Moment hierarchy for the transverse-field Ising ferromagnet on a bond-depleted simple cubic lattice, J = (−1, −1, −1), h = 3

Spins 1/2 with Pauli matrices X, Y, Z sit on an infinite simple cubic lattice with 1/6 of its bonds removed. Its 3D cell has four sites (A, B1, B2, C), and C(1,0,0) is C shifted by (1,0,0) cells. Each cell's ten bonds form three symmetry classes:
class 1, J₁ = −1: B1–C, B1–C(1,0,0), B2–C, B2–C(1,0,0) (making one-dimensional strands)
class 2, J₂ = −1: A–B1(0,−1,0), A–B1(1,−1,0), A–B2(0,0,1), A–B2(−1,0,1) (making one-dimensional strands)
class 3, J₃ = −1: A–B1, A–B2(0,−1,1) (making three-site paths)
H = Σ J ZᵢZⱼ − h Σ Xᵢ counts each bond once, with h = 3. Bound the ground-state energy per site, e.

Bounds and proved ranges are rounded outwards (lower ends down, upper ends up), and a tiny safety margin can shift even round values. Gaps and percentages come from the printed numbers.

Let z₁, z₂, z₃ be the means of ⟨ZZ⟩ over each class and x(A), x(B), x(C) those of ⟨X⟩ over each letter's sites. Then e = −z₁ − z₂ − 0.5 z₃ − 0.75 x(A) − 1.5 x(B) − 0.75 x(C). Squares give a first bound. Products are symmetrized, so that anticommuting strings cancel, and a string outside H is bounded by ±1.
Call A site 0 and B1(0,−1,0), B2(0,0,1), B1(1,−1,0), B2(−1,0,1), B1, B2(0,−1,1) sites 1 to 6, with T₁ = Z₀Z₁+Z₀Z₂+Z₀Z₃+Z₀Z₄, T₂ = Z₀Z₅+Z₀Z₆ and T₃ = X₀. For V = −1.3 + 0.12 T₁ + 0.17 T₂ + T₃,
  0 ≤ V² = 1.69 − 0.312 T₁ − 0.442 T₂ − 2.6 T₃ + 0.0144 T₁² + 0.0408 T₁T₂ + 0.24 T₁T₃ + 0.0289 T₂² + 0.34 T₂T₃ + T₃².
On average T₁ = 4z₂, T₂ = 2z₃, T₃ = x(A), T₁² ≤ 16, T₁T₂ ≤ 8, T₁T₃ = 0, T₂² ≤ 4, T₂T₃ = 0 and T₃² = 1, so −1.248 z₂ − 0.884 z₃ − 2.6 x(A) ≥ −3.3624.
Call B1 site 0 and C, C(1,0,0), A(0,1,0), A(−1,1,0), A sites 1 to 5, with T₁ = Z₀Z₁+Z₀Z₂, T₂ = Z₀Z₃+Z₀Z₄, T₃ = Z₀Z₅ and T₄ = X₀. For V = −1.3 + 0.12 T₁ + 0.21 T₂ + 0.16 T₃ + T₄,
  0 ≤ V² = 1.69 − 0.312 T₁ − 0.546 T₂ − 0.416 T₃ − 2.6 T₄ + 0.0144 T₁² + 0.0504 T₁T₂ + 0.0384 T₁T₃ + 0.24 T₁T₄ + 0.0441 T₂² + 0.0672 T₂T₃ + 0.42 T₂T₄ + 0.0256 T₃² + 0.32 T₃T₄ + T₄².
On average T₁ = 2z₁, T₂ = 2z₂, T₃ = z₃, T₄ = x(B), T₁² ≤ 4, T₁T₂ ≤ 4, T₁T₃ ≤ 2, T₁T₄ = 0, T₂² ≤ 4, T₂T₃ ≤ 2, T₂T₄ = 0, T₃² = 1, T₃T₄ = 0 and T₄² = 1, so −0.624 z₁ − 1.092 z₂ − 0.416 z₃ − 2.6 x(B) ≥ −3.3624.
Call C site 0 and B1, B2, B1(−1,0,0), B2(−1,0,0) sites 1 to 4, with T₁ = Z₀Z₁+Z₀Z₂+Z₀Z₃+Z₀Z₄ and T₂ = X₀. For V = −1.3 + 0.21 T₁ + T₂,
  0 ≤ V² = 1.69 − 0.546 T₁ − 2.6 T₂ + 0.0441 T₁² + 0.42 T₁T₂ + T₂².
On average T₁ = 4z₁, T₂ = x(C), T₁² ≤ 16, T₁T₂ = 0 and T₂² = 1, so −2.184 z₁ − 2.6 x(C) ≥ −3.3956.
Multiplying by 15/52, 15/26 and 15/52 and adding gives e ≥ −3.88927 + R, with the remainder R = −0.01 z₁ − 0.01 z₂ − 0.005 z₃. Since z₁ ≤ 1, z₂ ≤ 1 and z₃ ≤ 1, R ≥ −0.025. So e ≥ −3.9143.

Any state bounds e from above. These repeat a unit along the given cell vectors, perhaps with commuting or disjoint gates on top, so that interval arithmetic can evaluate them on the infinite lattice.
optimized unit | repeated by | e ≤
four unentangled spins | (1,0,0) (0,1,0) (0,0,1) | −3.4116
four spins with 10 commuting gates exp(−iθSᶻSᶻ), one a bond, in local axes | (1,0,0) (0,1,0) (0,0,1) | −3.4318
one 16-site cluster | (2,0,0) (1,−1,1) (1,−2,0) | −3.4241
one 16-site cluster joined by four 4-site gates | (2,0,0) (2,−2,0) (0,1,−1) | −3.4312

The matrix ⟨P†Q⟩ over any list of operators is positive semidefinite in every state. A ground state averaged over symmetries keeps its energy, so entries can be equated under translations and 4 point operations, and many vanish or coincide by spin symmetries and time reversal. Optimizing over the remaining entries, or moments, is a semidefinite program, whose dual certificate is verified in interval arithmetic. Lists are centred on A, B1 and C, with 1 included, and reach is the sum of an operator's sites' distances from the centre, in bonds. For example, with A, B1(0,−1,0), B1, B2(0,0,1) as sites 0 to 3, the matrix's real part includes
P \ Q | Z₀ | Z₁ | Z₂ | Z₃ | iY₀
Z₀ | 1 | z₂ | z₃ | z₂ | x(A)
Z₁ | z₂ | 1 | ⟨Z₁Z₂⟩ | ⟨Z₁Z₃⟩ | 0
Z₂ | z₃ | ⟨Z₁Z₂⟩ | 1 | ⟨Z₂Z₃⟩ | 0
Z₃ | z₂ | ⟨Z₁Z₃⟩ | ⟨Z₂Z₃⟩ | 1 | 0
iY₀ | x(A) | 0 | 0 | 0 | 1

rung | operators added (how many at each centre) | moments | e ≥ | relative gap to −3.4318 | seconds
1 | X, Y, Z to reach 1 (21+18+15); H's own bond strings to reach 1 (6+5+4) | 75 | −3.5629 | 3.8% | <0.1
2 | X, Y, Z to reach 2 (69+63+51); H's own bond strings to reach 3 (30+26+20) | 596 | −3.4874 | 1.6% | 0.3
3 | other Pauli strings on bonds to reach 1 (48+40+32) | 1148 | −3.4597 | 0.81% | 0.9
4 | X, Y, Z to reach 3 (165+162+153); H's own bond strings to reach 5 (82+80+72) | 3612 | −3.4490 | 0.50% | 19

Starting from rung 3's −3.4597, each group of operators is either dropped or extended by one shell, and the extensions' gains were used to choose rung 4:
operators | e ≥ if dropped | next reach (how many) | moments | e ≥ if extended
X, Y, Z | −3.5210 | 3 (165+162+153) | 2466 | −3.4491
H's own bond strings | −3.4599 | 5 (82+80+72) | 2202 | −3.4596
other Pauli strings on bonds | −3.4874 | not run | – | –
Dropping X, Y, Z costs most, 0.0613 or 220% of that rung's gap. Of the extensions that were run, that of X, Y, Z gains most, 0.0106 or 38% of that rung's gap.

Rung 4 raises the −3.9143 worked out above to −3.4490, with a separate certificate that isn't printed. So −3.4490 ≤ e ≤ −3.4318, which is 0.0202 to 0.0374 below the unentangled state's −3.4116. Quantum Monte Carlo on 1024 sites at temperature 1/10 gives an uncertified −3.4326 ± 0.0006, 95% of the way from the lower bound to the upper. Minimizing and maximizing a mean under rung 3 and e ≤ −3.4318 bounds it too.
symmetry-averaged mean | rung 4, uncertified | best trial state | proved range
z₁ | 0.560 | 0.566 | 0.385 to 0.705
z₂ | 0.639 | 0.652 | 0.469 to 0.765
z₃ | 0.638 | 0.652 | not run
x(A) | 0.578 | 0.558 | not run
x(B) | 0.641 | 0.626 | not run
x(C) | 0.715 | 0.707 | 0.546 to 0.863
ZZ on A–C (2 steps) | 0.559 | not run | 0.350 to 0.726
ZZ on A–A(1,0,0) (2 steps) | 0.662 | not run | 0.400 to 0.842
ZZ on A–B2 (3 steps) | 0.615 | not run | 0.339 to 0.778
ZZ on A–B1(1,0,0) (3 steps) | 0.616 | not run | not run
ZZ on A–C(0,1,0) (4 steps) | 0.563 | not run | not run

At other values of h, rung 3 and a state with commuting gates, its repeating unit and angles chosen afresh for each row, give these bounds, beside some of the rung's uncertified means:
h | e ≥ | e ≤ | relative gap | x(A) | x(B) | x(C) | ZZ on A–C
0 | −2.5001 | −2.4999 | 0.0080% | 0.00 | 0.00 | 0.00 | 1.00
1 | −2.6029 | −2.6022 | 0.027% | 0.17 | 0.20 | 0.25 | 0.95
2 | −2.9201 | −2.9110 | 0.31% | 0.37 | 0.42 | 0.50 | 0.81
4 | −4.2213 | −4.1739 | 1.1% | 0.83 | 0.86 | 0.90 | 0.23
5 | −5.1434 | −5.1212 | 0.43% | 0.95 | 0.96 | 0.97 | 0.07
7 | −7.0936 | −7.0878 | 0.082% | 0.98 | 0.98 | 0.99 | 0.02